Freezing one spin at a time: a lower bound for a seven-site cluster with 13 bonds in the attractive Hubbard model

The seven sites have one orbital each, and the 13 bonds are 1–2–…–7, 1–4, 1–7, 2–4, 2–5, 2–6, 2–7 and 3–7. The Hamiltonian is H = −t Σ hᵢⱼ + U Σ nᵢ↑nᵢ↓, where hᵢⱼ = Σσ (c†ᵢσ cⱼσ + h.c.) hops along a bond. Here t = 1 and U = −2, so energies are in units of t.

We bound E₀, the lowest energy of this finite lattice model with six electrons, from below using only 7×7 matrices.

Bounds are rounded outwards (lower ones down, upper ones up), unless marked “about”. Gaps and percentages come from the printed numbers.

The one-electron levels are −3.909, −0.784, −0.618, 0, 1.465, 1.618 and 2.227, so six free electrons close a shell below a gap of 0.618. Minimizing the one-body part and the interaction separately gives about −16.62. From above, the best determinant found gives −13.5496 and a Lanczos vector of spin 0 over 1225 determinants gives E₀ ≤ −13.8532, a correlation energy of 0.3036.

Every multiplet has a state with three electrons of each spin. Write H = H↑ + H↓, where H↑ has the up spins' one-body terms and half of the interaction. The down electrons don't move in H↑ (a Falicov–Kimball model), so its minimum is found by freezing them on three sites, lowering those by 1, and filling the lowest three levels. H↓ has the same minimum. There are 35 patterns, in 15 symmetry classes, and all were bounded in interval arithmetic in <0.01 s. These are the lowest eight and the highest two. A bond is cut if just one of its ends holds a frozen electron.

frozen on | equivalent patterns | bonds cut | moving electrons there | energy ≥
{4, 5, 7} | 2 | 9 | 1.95 | −7.1058
{4, 5, 6} | 2 | 6 | 1.88 | −7.0911
{1, 5, 6} | 2 | 7 | 1.81 | −6.9105
{1, 4, 6} | 4 | 8 | 1.87 | −6.9104
{1, 4, 5} | 4 | 6 | 1.75 | −6.8810
{1, 4, 7} | 2 | 7 | 1.80 | −6.8805
{2, 5, 6} | 1 | 6 | 1.75 | −6.8785
{2, 4, 5} | 2 | 7 | 1.74 | −6.8661
{1, 2, 3} | 1 | 8 | 1.99 | −6.5787
{1, 3, 4} | 2 | 6 | not unique | −6.4823

With {4, 5, 7} frozen, the filled levels are −4.353, −1.595 and −1.158, and the next is 0.000. Before rounding, the filled levels add up to the table's first energy, so E₀ ≥ 2×(−7.1058) = −14.2116. That closes 87% of the distance from −16.62 to the upper bound and leaves 118% of the correlation energy.

Nothing yet makes the frozen and the moving electrons share one density, as the two spins do at Sᶻ = 0 in any multiplet. Adding Σ wᵢ(nᵢ↑ − nᵢ↓) to H↑ and subtracting it from H↓ leaves H unchanged, and keeps the halves mirror images. A moving electron now pays wᵢ and a frozen one −wᵢ. The table gives mean densities per spin and site for the pattern above, each rounded on its own, and tuned values of w, with w₁ = 0.

equivalent sites | frozen | moving | trial state | w
1, 3 | 0 | 0.20 | 0.24 | 0
2 | 0 | 0.24 | 0.26 | 0.01
4, 7 | 1 | 0.64 | 0.56 | −0.26
5, 6 | 1/2 | 0.54 | 0.58 | −0.28

lowest patterns now | bonds cut | filled levels' sum ≥ | Σw over the pattern | energy ≥
{1, 5, 6} | 7 | −7.5060 | −0.56 | −6.9460
{1, 4, 6} | 8 | −7.4849 | −0.54 | −6.9449
{4, 5, 7} | 9 | −7.7429 | −0.8 | −6.9429
{1, 2, 4} | 7 | −7.1922 | −0.25 | −6.9422
{2, 4, 5} | 7 | −7.4705 | −0.53 | −6.9405
{2, 5, 6} | 6 | −7.4853 | −0.55 | −6.9353

So E₀ ≥ 2×(−6.9460) = −13.8920, and the gap shrinks by 89%, to 13% of the correlation energy. For other U and electron numbers N the same steps give:

U | N | a lowest pattern at w = 0 | bonds cut | E₀ ≥ | with tuned w | E₀ ≤ (determinant)
−4 | 6 | {4, 5, 7} | 9 | −18.423 | −18.132 | −16.818
0.5 | 6 | {1, 2, 3} | 8 | −10.237 | −9.946 | −9.910
2 | 6 | {1, 2, 3} | 8 | −9.206 | −8.565 | −7.861
4 | 6 | {1, 2, 3} | 8 | −8.092 | −7.530 | −6.163
8 | 6 | {1, 2, 3} | 8 | −6.582 | −6.262 | −4.442
16 | 6 | {4, 5, 7} | 9 | −5.223 | −5.119 | −3.152
−2 | 2 | {2} | 6 | −8.459 | −8.232 | −8.162
−2 | 4 | {4, 6} | 7 | −11.400 | −11.268 | −10.792
−2 | 8 | {1, 3, 5, 6} | 10 | −16.209 | −15.863 | −15.554
−2 | 10 | {1, 3, 4, 5, 6} | 8 | −15.789 | −15.559 | −15.182
−2 | 12 | {1, 2, 4, 5, 6, 7} | 3 | −15.112 | −15.060 | −14.858